Effective mass along ∇x from the ground state's density, in a hexagonal lattice with space group P6/m

In the infinite continuum, H = −∇² + (∇²√ρ)/√ρ has ground state √ρ, where

ρ = 1 − 0.08 C₁ − 0.1 C₂
C₁ = [cos x + cos y + cos(x − y)] cos z
C₂ = cos(3x − 2y) + cos(2x + y) + cos(x − 3y)

The coordinates are the phases of the reciprocal basis vectors, in which ∇² = ∂x² + ∂x∂y + ∂y² + 1.5∂z². For small k along ∇x the lowest band is φ|k|². Bound φ = m/m*, which is also a mean-field condensate's superfluid fraction at this density.

Bounds are rounded outwards (lower ones down, upper ones up). Percentages come from the printed numbers.

For periodic u, the state √ρ exp(iκ(x + u)) has energy κ²J, where J = ⟨ρ|∇(x + u)|²⟩ is a mean over the cell. The best u is exact to order κ², so φ = min J. Subdivision and a term-by-term estimate prove 0.46 ≤ ρ ≤ 1.28, so φ ≥ 0.46. By Cauchy–Schwarz, any conserved current also gives a lower bound. A uniform one gives φ ≥ 1/⟨1/ρ⟩ ≥ 0.97. At fixed x, ρ averages to 1, so no u(x) improves on φ ≤ 1.

Any u has a residual r = ∇·ρ∇(x + u), and correcting it would lower J by exactly ⟨r (−∇·ρ∇)⁻¹ r⟩. Replacing ρ there by its extremes puts the minimum between J − R/0.46 and J − R/1.28, where R = ⟨r (−∇²)⁻¹ r⟩. These 40 waves are needed, with −∇²f = tf:

wave | t | mean square
f₁ = sin x cos z | 2.5 | 1/4
f₂ = sin(x − y) cos z | 2.5 | 1/4
f₃ = sin y cos z | 2.5 | 1/4
f₄ = sin(3x − 2y) | 7 | 1/2
f₅ = sin(2x + y) | 7 | 1/2
f₆ = sin(x − 3y) | 7 | 1/2
f₇ = sin(x − y) | 1 | 1/2
f₈ = sin y | 1 | 1/2
f₉ = sin(2x − y) | 3 | 1/2
f₁₀ = sin(x + y) | 3 | 1/2
f₁₁ = sin 2x | 4 | 1/2
f₁₂ = sin(2x − y) cos z | 4.5 | 1/4
f₁₃ = sin(x + y) cos z | 4.5 | 1/4
f₁₄ = sin(x − 2y) cos z | 4.5 | 1/4
f₁₅ = sin 2x cos z | 5.5 | 1/4
f₁₆ = sin(2x − 2y) cos z | 5.5 | 1/4
f₁₇ = sin 2y cos z | 5.5 | 1/4
f₁₈ = sin(x − y) cos 2z | 7 | 1/4
f₁₉ = sin y cos 2z | 7 | 1/4
f₂₀ = sin(3x − y) cos z | 8.5 | 1/4
f₂₁ = sin(2x − 3y) cos z | 8.5 | 1/4
f₂₂ = sin(x + 2y) cos z | 8.5 | 1/4
f₂₃ = sin(2x − y) cos 2z | 9 | 1/4
f₂₄ = sin(x + y) cos 2z | 9 | 1/4
f₂₅ = sin 2x cos 2z | 10 | 1/4
f₂₆ = sin 3x cos z | 10.5 | 1/4
f₂₇ = sin(3x − 3y) cos z | 10.5 | 1/4
f₂₈ = sin 3y cos z | 10.5 | 1/4
f₂₉ = sin(4x − 2y) cos z | 13.5 | 1/4
f₃₀ = sin(2x + 2y) cos z | 13.5 | 1/4
f₃₁ = sin(2x − 4y) cos z | 13.5 | 1/4
f₃₂ = sin(4x − 3y) cos z | 14.5 | 1/4
f₃₃ = sin(3x + y) cos z | 14.5 | 1/4
f₃₄ = sin(x − 4y) cos z | 14.5 | 1/4
f₃₅ = sin(5x − y) | 21 | 1/2
f₃₆ = sin(4x − 5y) | 21 | 1/2
f₃₇ = sin(x + 4y) | 21 | 1/2
f₃₈ = sin(6x − 4y) | 28 | 1/2
f₃₉ = sin(4x + 2y) | 28 | 1/2
f₄₀ = sin(2x − 6y) | 28 | 1/2

∇x·∇C₁ = −f₁ − 0.5 f₂ − 0.5 f₃ and ∇x·∇C₂ = −2 f₄ − 2.5 f₅ + 0.5 f₆. So u = 0 has r = 0.08 f₁ + 0.04 f₂ + 0.04 f₃ + 0.2 f₄ + 0.25 f₅ − 0.05 f₆ and R = 0.08²×(1/4)/2.5 + 0.04²×(1/4)/2.5 + 0.04²×(1/4)/2.5 + 0.2²×(1/2)/7 + 0.25²×(1/2)/7 + 0.05²×(1/2)/7 ≈ 0.008460, giving 0.9816 ≤ φ ≤ 0.9934. Next vary u in f₁, f₄, f₅ and f₆.

−∇·(C₁∇f₁) = (1/8) f₇ + (1/8) f₈ + (3/8) f₉ + (3/8) f₁₀ + (1/2) f₁₁ + (7/8) f₁₈ + (7/8) f₁₉ + (9/8) f₂₃ + (9/8) f₂₄ + (5/4) f₂₅
−∇·(C₂∇f₁) = −(1/4) f₁₆ + f₂₁ + (3/2) f₂₈ + (9/4) f₂₉ + (5/2) f₃₃
−∇·(C₁∇f₄) = (9/4) f₁₂ + (5/2) f₁₆ + (13/4) f₂₀ + (15/4) f₂₇ + (9/2) f₂₉ + (19/4) f₃₂
−∇·(C₂∇f₄) = (7/4) f₅ + (7/4) f₆ + (21/4) f₃₅ + (21/4) f₃₆ + 7 f₃₈
−∇·(C₁∇f₅) = (9/4) f₁₃ + (5/2) f₁₅ + (13/4) f₂₂ + (15/4) f₂₆ + (9/2) f₃₀ + (19/4) f₃₃
−∇·(C₂∇f₅) = (7/4) f₄ − (7/4) f₆ + (21/4) f₃₅ + (21/4) f₃₇ + 7 f₃₉
−∇·(C₁∇f₆) = (9/4) f₁₄ − (5/2) f₁₇ + (13/4) f₂₁ − (15/4) f₂₈ + (9/2) f₃₁ + (19/4) f₃₄
−∇·(C₂∇f₆) = (7/4) f₄ − (7/4) f₅ + (21/4) f₃₆ − (21/4) f₃₇ + 7 f₄₀

With coefficients c₁, c₄, c₅ and c₆, J = 1 − 0.04 c₁ − 0.2 c₄ − 0.25 c₅ + 0.05 c₆ + 0.625 c₁² + 3.5 c₄² − 0.175 c₄c₅ − 0.175 c₄c₆ + 3.5 c₅² + 0.175 c₅c₆ + 3.5 c₆². Near its minimum, u = 0.032 f₁ + 0.029 f₄ + 0.037 f₅ − 0.007 f₆ has J ≈ 0.991669 and
r = 0.04 f₂ + 0.04 f₃ + 0.00225 f₄ − 0.0027 f₅ − 0.0024 f₆ + 0.00032 f₇ + 0.00032 f₈ + 0.00096 f₉ + 0.00096 f₁₀ + 0.00128 f₁₁ + 0.00522 f₁₂ + 0.00666 f₁₃ − 0.00126 f₁₄ + 0.0074 f₁₅ + 0.005 f₁₆ + 0.0014 f₁₇ + 0.00224 f₁₈ + 0.00224 f₁₉ + 0.00754 f₂₀ + 0.00138 f₂₁ + 0.00962 f₂₂ + 0.00288 f₂₃ + 0.00288 f₂₄ + 0.0032 f₂₅ + 0.0111 f₂₆ + 0.0087 f₂₇ + 0.0069 f₂₈ + 0.01764 f₂₉ + 0.01332 f₃₀ − 0.00252 f₃₁ + 0.01102 f₃₂ + 0.02206 f₃₃ − 0.00266 f₃₄ + 0.03465 f₃₅ + 0.01155 f₃₆ + 0.0231 f₃₇ + 0.0203 f₃₈ + 0.0259 f₃₉ − 0.0049 f₄₀.
Then R ≈ 0.000425 (its largest parts being 38% from f₂, 38% from f₃ and 6.7% from f₃₅), so 0.99074 ≤ φ ≤ 0.99134. The best u has the symmetry of ∇x·∇ρ, and all such waves up to a cutoff give:

symmetrized waves in u | J ≤ | φ ≥ | φ ≤ | width/(1 − φ) | time
27 with t ≤ 7 | 0.99134 | 0.99111 | 0.99126 | 1.7% | 1 ms
60 with t ≤ 13 | 0.99133 | 0.99112 | 0.99126 | 1.6% | 2 ms
132 with t ≤ 22.5 | 0.991254 | 0.991196 | 0.991233 | 0.42% | 2 ms
294 with t ≤ 40.5 | 0.9912267 | 0.9912249 | 0.9912261 | 0.014% | 6 ms
387 with t ≤ 49.5 | 0.99122593 | 0.99122563 | 0.99122583 | 0.0023% | 11 ms

So 1.00885183 ≤ m*/m ≤ 1.00885205. Second order in ρ − 1 gives 1 − 0.008460, which is provably too high, by about 3.6% of 1 − φ. Along ∇z, φ lies in [0.99709, 0.99710], so that direction is lighter.

Changing the modulation gives:

ρ | second order | certified φ
1 − 0.04 C₁ − 0.05 C₂ | 0.99789 | [0.99785, 0.99786]
1 + 0.04 C₁ + 0.05 C₂ | 0.99789 | [0.99790, 0.99791]
1 − 0.1 C₂ | 0.99250 | [0.99223, 0.99224]
1 − 0.08 C₁ | 0.99904 | [0.99903, 0.99904]